What does it cost to align the spins of Tm⁴⁹⁺?

Tm⁴⁹⁺ (calcium-like thulium) has 20 electrons and a fixed nucleus, with H = Σᵢ(−½∇ᵢ² − 69/rᵢ) + W (continuum, nonrelativistic, atomic units), where W sums 1/rᵢⱼ over 190 pairs. Bound the lowest energy E(S) at total spin S = 0, 2, 3, 4, 5, 6, 8, 9 and 10, and compare it with the ground state's, E₀.

Bounds, including those on the percentage cost of full polarization, are rounded outwards (lower ones down, upper ones up). Gaps and percentages come from the printed numbers.

The Hartree–Fock determinant [Ar] 3d² ³F gives E₀ ≤ −10773. A multiplet of spin S or more has a component with 10 + S electrons up and 10 − S down, which fill levels separately. Without W, shell n holds n² of each at −2380.5/n²:

S | up, by shell | down, by shell | Σ 1/(2n²) | E(S) ≥
0 | 1 + 4 + 5 | 1 + 4 + 5 | 23/9 | −12167
2 | 1 + 4 + 7 | 1 + 4 + 3 | 23/9 | −12167
3 | 1 + 4 + 8 | 1 + 4 + 2 | 23/9 | −12167
4 | 1 + 4 + 9 | 1 + 4 + 1 | 23/9 | −12167
5 | 1 + 4 + 9 + 1 | 1 + 4 | 81/32 | −12052
6 | 1 + 4 + 9 + 2 | 1 + 3 | 39/16 | −11605
8 | 1 + 4 + 9 + 4 | 1 + 1 | 9/4 | −10713
9 | 1 + 4 + 9 + 5 | 1 | 69/32 | −10266
10 | 1 + 4 + 9 + 6 | 0 | 27/16 | −8035

This already excludes S ≥ 8 for the ground state. Smearing the 20 electrons to Gaussians of width s lowers their repulsion, and their difference from a screening charge (charges q shaped like exp(−r²/a²)) has a positive Coulomb energy. Dropping that square gives Onsager's inequality W ≥ Σᵢu(rᵢ) − D, with u(r) = maxₛ[Σq erf(r/√(a² + s²))/r − 1/(√(2π)s)] and D = ΣΣqq′/√(π(a² + a′²)). That leaves independent electrons, whose lowest levels we add up. In −½∇² − 69/r + u with no condition on the spin, (q, a) = (1.9, 0.022), (6.9, 0.065), (11.2, 0.19) gives D ≤ 1396.42 and, per electron, the lower bounds 1s² −2163.09, 2s² −448.49, 2p⁶ −436.08, 3s² −173.93, 3p⁶ −168.83, 3d² −160.20, so E₀ ≥ −9520.88 − 1396.42 ≥ −10918.

Refitting the screening for each S, and taking a determinant of that spin, brackets each excitation energy:

S | determinant | E(S) ≤ | E(S) ≥ | E(S) − E₀
0 | [Ar] 3d² | −10772 | −10918 | 0 to 146
2 | [Ne] 3s² 3p⁵ 3d³ | −10765 | −10909 | 0 to 153
3 | [Ne] 3s² 3p⁴ 3d⁴ | −10757 | −10900 | 0 to 161
4 | [Ne] 3s² 3p³ 3d⁵ | −10750 | −10891 | 0 to 168
5 | [Ne] 3s 3p³ 3d⁵ 4s | −10671 | −10809 | 0 to 247
6 | 1s² 2s² 2p⁵ 3s 3p³ 3d⁵ 4s 4p | −10330 | −10458 | 315 to 588
8 | 1s² 2s² 2p³ 3s 3p³ 3d⁵ 4s 4p³ | −9632 | −9738 | 1035 to 1286
9 | 1s² 2s 2p³ 3s 3p³ 3d⁵ 4s 4p³ 4d | −9262 | −9357 | 1416 to 1656
10 | 1s 2s 2p³ 3s 3p³ 3d⁵ 4s 4p³ 4d² | −7156 | −7225 | 3548 to 3762

Here are the certificates for four of these rows. For S = 5, (q, a) = (1.6, 0.021), (4.6, 0.056), (7.9, 0.12), (5.8, 0.25) and D ≤ 1371.82 (the unrounded sum of self-energies near 48.6, 151, 207, 53.7 and cross terms near 139, 117, 41.7, 310, 118, 186). For S = 6, (q, a) = (1.6, 0.021), (4.9, 0.06), (8.7, 0.14), (4.7, 0.31) and D ≤ 1263.58 (the unrounded sum of self-energies near 48.6, 160, 216, 28.4 and cross terms near 139, 111, 27.3, 316, 82.3, 136). For S = 9, (q, a) = (1.6, 0.022), (3.2, 0.056), (8.5, 0.15), (6.7, 0.34) and D ≤ 1031.78 (the unrounded sum of self-energies near 46.4, 72.9, 192, 52.7 and cross terms near 96.0, 101, 35.5, 192, 70.2, 173). For S = 10, (q, a) = (1.2, 0.03), (3.1, 0.069), (8.1, 0.15), (7.7, 0.35) and D ≤ 905.89 (the unrounded sum of self-energies near 19.1, 55.6, 174, 67.6 and cross terms near 55.8, 71.7, 29.7, 172, 75.5, 185). Lower bounds on the filled levels:

subshell | S = 5 | S = 6 | S = 9 | S = 10
1s | 1↑ 1↓ −2166.45 | 1↑ 1↓ −2178.54 | 1↑ 1↓ −2206.29 | 1↑ −2235.08
2s | 1↑ 1↓ −449.43 | 1↑ 1↓ −456.08 | 1↑ −472.57 | 1↑ −481.82
2p | 3↑ 3↓ −437.27 | 3↑ 2↓ −444.89 | 3↑ −463.59 | 3↑ −475.07
3s | 1↑ −174.87 | 1↑ −177.43 | 1↑ −183.56 | 1↑ −186.56
3p | 3↑ −169.79 | 3↑ −172.63 | 3↑ −179.49 | 3↑ −182.98
3d | 5↑ −160.97 | 5↑ −164.25 | 5↑ −172.50 | 5↑ −176.05
4s | 1↑ −91.87 | 1↑ −92.85 | 1↑ −94.99 | 1↑ −96.01
4p | empty | 1↑ −90.68 | 3↑ −93.04 | 3↑ −94.22
4d | empty | empty | 1↑ −89.77 | 2↑ −90.92

So E(5) ≥ −9436.34 − 1371.82 ≥ −10809, E(6) ≥ −9193.79 − 1263.58 ≥ −10458, E(9) ≥ −8324.33 − 1031.78 ≥ −9357 and E(10) ≥ −6318.37 − 905.89 ≥ −7225. As −10458 > −10773, every ground state of Tm⁴⁹⁺ has S ≤ 5. S = 5 is not excluded: its determinant is 102 above the best one, but its gap is 138. Between neighbouring rows the bounds prove E(5) < E(6), E(6) < E(8), E(8) < E(9) and E(9) < E(10).

Each gap, split by evaluating the steps in the determinant, against its exchange energy X (uncertified):

S | gap | smearing loss | dropped square | the rest | X | gap/X
0 | 146 | 65 | 78 | 3 | 160 | 0.91
2 | 144 | 65 | 78 | 1 | 161 | 0.89
3 | 143 | 64 | 78 | 1 | 163 | 0.88
4 | 141 | 63 | 77 | 1 | 165 | 0.85
5 | 138 | 61 | 75 | 2 | 164 | 0.84
6 | 128 | 57 | 69 | 2 | 157 | 0.82
8 | 106 | 46 | 58 | 2 | 146 | 0.73
9 | 95 | 40 | 53 | 2 | 144 | 0.66
10 | 69 | 26 | 42 | 1 | 128 | 0.54

From S = 0 to 10 the antiparallel pairs, which no Fermi hole keeps apart, go from 100 to 0, and the smearing loss from 41% to 20% of X. Full polarization costs between 32.9% and 34.5% of the total binding energy.